Stability against breakup of a biexciton on an ionized donor with hole mass 1.5 and electron mass 1

Five point charges move in continuous three-dimensional space, with H = Σ pᵢ²/2mᵢ + Σᵢ<ⱼ qᵢqⱼ/rᵢⱼ and ħ = 1. Particles 1 to 5 have charges +1, +1, +1, −1, −1 and masses ∞, 1.5, 1.5, 1, 1. E is the bottom of the spectrum, with identical particles symmetric in space. Labels such as 14 name groups of particles. Is there a bound state, and by how much?

All bounds are rounded outwards (lower ones down, upper ones up). Percentages come from the printed numbers and, except the first trial function's, are rounded down.

By the HVZ theorem the continuum starts at the lowest breakup into two fragments. A trial energy proves binding only against lower bounds on those. A fragment with no attraction counts as 0, and a pair with attraction −g/r and ν = 1/mᵢ + 1/mⱼ has −g²/(2ν). Triples are bounded below by a verified local energy (Barta) or by their pairs, and quadruples by a splitting into triples or by H₂'s clamped-nuclei curve. Upper bounds come from Gaussians or from their own breakups. Rounded outwards:
14, 15: g = 1, ν = 1, energy −0.5
24, 25, 34, 35: g = 1, ν = 5/3, energy −0.3
124, 125, 134, 135: [−0.50174, −0.50000], not shown to be below its pair 14
145: [−0.53050, −0.52774], at least 5.5% below its pair 14
234, 235: [−0.31745, −0.31588], at least 5.2% below its pair 24
245, 345: [−0.31559, −0.31367], at least 4.5% below its pair 24
1234, 1235: [−0.56838, −0.50000]
1245, 1345: [−0.98383, −0.84505]
2345: [−0.68404, −0.62026]

The breakups, up to symmetry, are:
fragments | their charges | energy
1245 + 3 | 0, +1 | [−0.98383, −0.84505]
234 + 15 | +1, 0 | [−0.81745, −0.81588]
124 + 35 | +1, 0 | [−0.80174, −0.80000]
2345 + 1 | 0, +1 | [−0.68404, −0.62026]
145 + 23 | −1, +2 | [−0.53050, −0.52774]
1234 + 5 | +2, −1 | [−0.56838, −0.50000]
245 + 13 | −1, +2 | [−0.31559, −0.31367]
123 + 45 | +3, −2 | 0
The lowest is 1245 + 3.

A first trial function is exp(−Σ aᵢⱼrᵢⱼ²), with a₁₄ = a₁₅ = 0.12, a₂₄ = a₂₅ = a₃₄ = a₃₅ = 0.019 and the rest zero. Its kinetic energy is (3/2)Σaν ≈ (3/2)(2 × 0.12 × 1 + 4 × 0.019 × 5/3) ≈ 0.550. Each ⟨1/r⟩ is √(8/(πΩ)), where Ω is the pair's resistance in a network of conductances aᵢⱼ: Ω₁₂ = Ω₁₃ = 30.48, Ω₁₄ = Ω₁₅ = 7.331, Ω₂₃ = 52.63, Ω₂₄ = Ω₂₅ = Ω₃₄ = Ω₃₅ = 29.48, Ω₄₅ = 12.66. The potential energy is 2 × 0.2890 − 2 × 0.5894 + 0.2200 − 4 × 0.2939 + 0.4485 ≈ −1.108. The total, about −0.558, is 43% short of −0.98383.

Sums of such Gaussians, symmetrized and with every aᵢⱼ locally optimized as a random search adds terms, under a growing cap on their widths, give in ball arithmetic the upper bounds U. Margins are relative, and rounded down.
Gaussians | U | margin below −0.98383 | below −0.84505 (no proof) | seconds
1 | −0.707 | −28.2% | −16.4% | 0.02
4 | −0.821 | −16.6% | −2.85% | 0.1
12 | −0.859 | −12.7% | 1.65% | 0.6
35 | −0.87133 | −11.5% | 3.10% | 2.1
100 | −0.87394 | −11.2% | 3.41% | 6.9
300 | −0.87440 | −11.2% | 3.47% | 37

The best U is 0.029 below the fragments' own upper bound, but two upper bounds prove nothing. Binding stays unproved until 1245 + 3 can be shown to lie above −0.87440. A separate splitting of H into triples gives E ≥ −1.3513, so the binding energy is at most 0.507.

In the last trial state (⟨1/r⟩ is rounded so as to raise the energy, and ⟨r⟩ is uncertified):
pairs | qᵢqⱼ | ⟨1/r⟩ | ⟨r⟩ | ⟨r⟩ of the pair alone
12, 13 | +1 | 0.32210 | 4.03 | –
14, 15 | −1 | 0.74192 | 2.18 | 1.50
23 | +1 | 0.21228 | 5.86 | –
24, 25, 34, 35 | −1 | 0.37965 | 4.04 | 2.50
45 | +1 | 0.39721 | 3.29 | –